Pairing of 5 active electrons in shells of a circular disc: quasi-spin bounds

Above 14 frozen levels, the model keeps four levels at ε = 0, 1.2, 1.6, 2.6 (in model units), with room for 2, 2, 1, 2 time-reversed pairs. Of the 5 electrons, one in level 1 stays unpaired (seniority 1), and its fixed energy 0 is left out. With p_j pairs in level j, and S₊ = Σ S_j₊ creating a pair in any state,
H = 2.4 p₂ + 3.2 p₃ + 5.2 p₄ − G S₊S₋, G = 1.
Bound the lowest energy E in this sector.

Bounds are rounded outwards (lower ones down, upper ones up), and the terms that go into them to the safe side. Gaps come from the printed numbers, unless stated otherwise.

Blocking leaves Ω = 1, 2, 1, 2 places for 2 pairs. The levels are quasi-spins 1/2, 1, 1/2, 1, with S_j₊S_j₋ = p_j(Ω_j − p_j + 1). The Fermi sea p = (1, 1, 0, 0) gives E ≤ 2.4 − 1·(1·1 + 1·2) = −0.6. The total quasi-spin is ≤ 3, so its Casimir gives S₊S₋ ≤ 2·5 = 10 and E ≥ 2.4 − 1·10 = −7.6. The state φ that attains 10 fills each level to 1/3, and has energy (1/3)·18.4 − 10 ≤ −3.86.

Cauchy–Schwarz. With weights w = 0.28, 0.34, 0.15, 0.23 of sum 1, S₊S₋ ≤ Σ S_j₊S_j₋/w_j, so H ≥ Σ f_j(p_j) with convex f_j:
f₁ = −(1/0.28) p(2 − p), increments −3.57
f₂ = 2.4 p − (1/0.34) p(3 − p), increments −3.48, 2.40
f₃ = 3.2 p − (1/0.15) p(2 − p), increments −3.47
f₄ = 5.2 p − (1/0.23) p(3 − p), increments −3.50, 5.20
The 2 smallest increments end at −3.50 (next: −3.48) and give p = (1, 0, 0, 1), so E ≥ −3.572 + 0 + 0 − 3.496 ≥ −7.07.

Schur complement. The state φ draws 2 of 6 places without replacement, so its energy variance is (2·4/5)·[75.84/6 − (18.4/6)²] ≤ 5.177. Orthogonal to φ the quasi-spin is ≤ 2, so S₊S₋ ≤ 1·4 and H ≥ 2.4 − 1·4 = −1.6. With φ's energy rounded down, the lower root of (−3.867 − E)(−1.6 − E) = 5.177 gives E ≥ −5.28.

Two-level pieces. Write H as a sum of three pieces, each with one step of the spectrum and a share of G, so that E is at least the sum of their minima. With q pairs above level k, a piece is tridiagonal in q, for two quasi-spins that Perron–Frobenius makes maximal.
k | piece | quasi-spins | q | lowest ≥
1 | 2.4 q − 0.45 S₊S₋ | 1/2, 5/2 | 1 to 2 | −1.028
2 | 0.8 q − 0.19 S₊S₋ | 3/2, 3/2 | 0 to 2 | −1.318
3 | 2 q − 0.36 S₊S₋ | 2, 1 | 0 to 2 | −2.792
Piece 1 has diagonal (−0.3, 1.2) and off-diagonal −0.45·(√8). Shifted by 1.028, its pivots are 0.728, 0.0027 > 0.
Piece 2 has diagonal (−0.76, −0.34, 0.84) and off-diagonal −0.19·(√12, √12). Shifted by 1.318, its pivots are 0.558, 0.202, 0.0098 > 0.
Piece 3 has diagonal (−2.16, −0.16, 3.28) and off-diagonal −0.36·(√12, √8). Shifted by 2.792, its pivots are 0.632, 0.171, 0.017 > 0.
Summing all three, E ≥ −5.138.

Barta. No off-diagonal element of H is positive, so E is at least the least local energy Hψ/ψ of any ψ > 0. With the amplitude Π x_j^p_j on each placement of the 2 pairs, Hψ/ψ = Σ 2ε_j p_j − G[2 + (Σ p_j/x_j)(Σ (Ω_j − p_j) x_j)]. For x = 1, 0.64, 0.55, 0.43, the five lowest of the 8 fillings p and the highest are
(1, 1, 0, 0): 2.4 − 1·(2 + 2.5625·2.05) ≥ −4.854
(0, 1, 1, 0): 5.6 − 1·(2 + 3.3807·2.5) ≥ −4.852
(1, 0, 1, 0): 3.2 − 1·(2 + 2.8182·2.14) ≥ −4.831
(0, 0, 1, 1): 8.4 − 1·(2 + 4.1438·2.71) ≥ −4.830
(0, 0, 0, 2): 10.4 − 1·(2 + 4.6512·2.83) ≥ −4.763
(1, 0, 0, 1): 5.2 − 1·(2 + 3.3256·2.26) ≥ −4.316
So E ≥ −4.854.

The projected BCS state (S₁₊ + 0.65 S₂₊ + 0.56 S₃₊ + 0.42 S₄₊)²|blocked⟩/2! has a squared norm of about 2.39, the t² coefficient of (1 + t) (1 + 0.4225 t)² (1 + 0.3136 t) (1 + 0.1764 t)². It has ⟨p⟩ ≈ 0.631, 0.737, 0.288, 0.344 and, from unrounded values, Σ 2ε_j⟨p_j⟩ ≤ 4.47873 and ⟨S₊S₋⟩ ≥ 9.20261, so E ≤ 4.47873 − 1·9.20261 ≤ −4.7238. Barta's least and greatest local energies Hψ/ψ for a converged ψ > 0 (8 components, 10 ms) give −4.7255 ≤ E ≤ −4.7254, with ⟨p⟩ ≈ 0.632, 0.737, 0.290, 0.340. That upper bound is a gain of 4.1254 on the sea, of which this projected state misses 0.039%.

The column G = 1 gives the gap from each lower bound above to −4.7254, as a share of that gain. The other two use their own gains, and retuned, unrounded bounds.
method | G = 0.25 | G = 1 | G = 4 | time
Casimir | 388% | 70% | 14% | <1 ms
Cauchy–Schwarz | 235% | 57% | 33% | 30 ms
Schur | 365% | 13% | 0.14% | <1 ms
two-level pieces | 113% | 10% | 0.49% | 20 ms
Barta | 30% | 3.1% | 0.15% | 10 ms